A conformal image of the disc, of degree 7

The region is the image of |z| < 1 under f = z + z²/2 + z³/3 + z⁴/4 + 2z⁵/15 + z⁶/9 + z⁷/21. Bound the lowest eigenvalue λ of the continuum −∇² with a hard wall.

Bounds are rounded outwards (lower ones down, upper ones up). Gaps and percentages come from the printed bounds.

Here f′ = 1 + z + z² + z³ + 2z⁴/3 + 2z⁵/3 + z⁶/3. As (1 − z)f′ = 1 − z⁴/3 − z⁶/3 − z⁷/3 has a positive real part, f is close-to-convex and so one-to-one (Kaplan). Pulled back to the disc, with z = r exp(iθ), the problem is −∇²ψ = λ|f′|²ψ. The area is π(1 + 1/2 + 1/3 + 1/4 + 4/45 + 2/27 + 1/63) ≤ 2.26217π, so with j = 2.4048255…, Faber–Krahn gives λ ≥ j²/2.26217 ≥ 2.556. The trial state 1 − r² gives λ ≤ 1/(1/6 + 1/24 + 1/60 + 1/120 + 2/945 + 1/756 + 1/4536) ≤ 4.220. The torsion function solves −∇²w₁ = |f′|² term by term:

source | term of w₁ | ∫source×w₁/π
1 | (1 − r²)/4 | 139/672
r² | (1 − r⁴)/16 | 0.073799
r⁴ | (1 − r⁶)/36 | 0.038517
r⁶ | (1 − r⁸)/64 | 0.023808
4r⁸/9 | (1 − r¹⁰)/225 | 0.007211
4r¹⁰/9 | (1 − r¹²)/324 | 0.005238
r¹²/9 | (1 − r¹⁴)/1764 | 0.000995
2r × cos θ | (r − r³)/4 × cos θ | 0.084193
2r³ × cos θ | (r − r⁵)/12 × cos θ | 0.044195
2r⁵ × cos θ | (r − r⁷)/24 × cos θ | 0.027418
4r⁷/3 × cos θ | (r − r⁹)/60 × cos θ | 0.012487
8r⁹/9 × cos θ | (r − r¹¹)/135 × cos θ | 0.006059
4r¹¹/9 × cos θ | (r − r¹³)/378 × cos θ | 0.002306
2r² × cos 2θ | (r² − r⁴)/6 × cos 2θ | 221/7560
2r⁴ × cos 2θ | (r² − r⁶)/16 × cos 2θ | 0.018100
4r⁶/3 × cos 2θ | (r² − r⁸)/45 × cos 2θ | 2/243
4r⁸/3 × cos 2θ | (r² − r¹⁰)/72 × cos 2θ | 0.005982
4r¹⁰/9 × cos 2θ | (r² − r¹²)/315 × cos 2θ | 0.001516
2r³ × cos 3θ | (r³ − r⁵)/8 × cos 3θ | 79/6720
4r⁵/3 × cos 3θ | (r³ − r⁷)/30 × cos 3θ | 0.005326
4r⁷/3 × cos 3θ | (r³ − r⁹)/54 × cos 3θ | 0.003860
2r⁹/3 × cos 3θ | (r³ − r¹¹)/168 × cos 3θ | 0.001464
4r⁴/3 × cos 4θ | (r⁴ − r⁶)/15 × cos 4θ | 0.002937
4r⁶/3 × cos 4θ | (r⁴ − r⁸)/36 × cos 4θ | 0.002124
2r⁸/3 × cos 4θ | (r⁴ − r¹⁰)/126 × cos 4θ | 0.000804
4r⁵/3 × cos 5θ | (r⁵ − r⁷)/18 × cos 5θ | 11/9072
2r⁷/3 × cos 5θ | (r⁵ − r⁹)/84 × cos 5θ | 0.000457
2r⁶/3 × cos 6θ | (r⁶ − r⁸)/42 × cos 6θ | 1/7056

The last column adds up to m₁ ≤ 0.62622. The disc with the same torsional rigidity πm₁ has a lower level (Kohler-Jobin), so λ ≥ j²/√(8m₁) ≥ 2.5837. Iterate −∇²wₙ₊₁ = |f′|²wₙ exactly, with mₙ = ∫|f′|²wₙ/π and m₀ = area/π. Then wₙ has the energy m₂ₙ₋₁/m₂ₙ, an upper bound, and the variance m₂ₙ₋₂/m₂ₙ − (m₂ₙ₋₁/m₂ₙ)². From below, Payne–Rayner's (∫ψ)² ≥ (4π/λ)∫ψ² gives λ²ⁿ⁺¹ ≥ 4/m₂ₙ, and Temple can use λ₂ ≥ 5.11, twice Faber–Krahn's bound (Krahn–Szegő).

n | m₂ₙ₋₁ | m₂ₙ | variance | Payne–Rayner | Temple | upper | Temple's gap/upper | time so far
1 | 0.62621 | 0.23231 | 2.472 | 2.5822 | 1.671 | 2.696 | 38% | 5 ms
2 | 0.088959 | 0.034241 | 0.035 | 2.5912 | 2.584 | 2.5981 | 0.54% | 30 ms
3 | 0.013192 | 0.0050834 | 0.0012 | 2.5923 | 2.59464 | 2.59512 | 0.018% | 0.1 s

The best mixtures of the first two, three and four iterates put λ in [2.5888, 2.5955], [2.594994, 2.595012] and [2.595010, 2.595011]. Against the last upper bound, Faber–Krahn is 1.5% too low, and Kohler-Jobin 0.44%.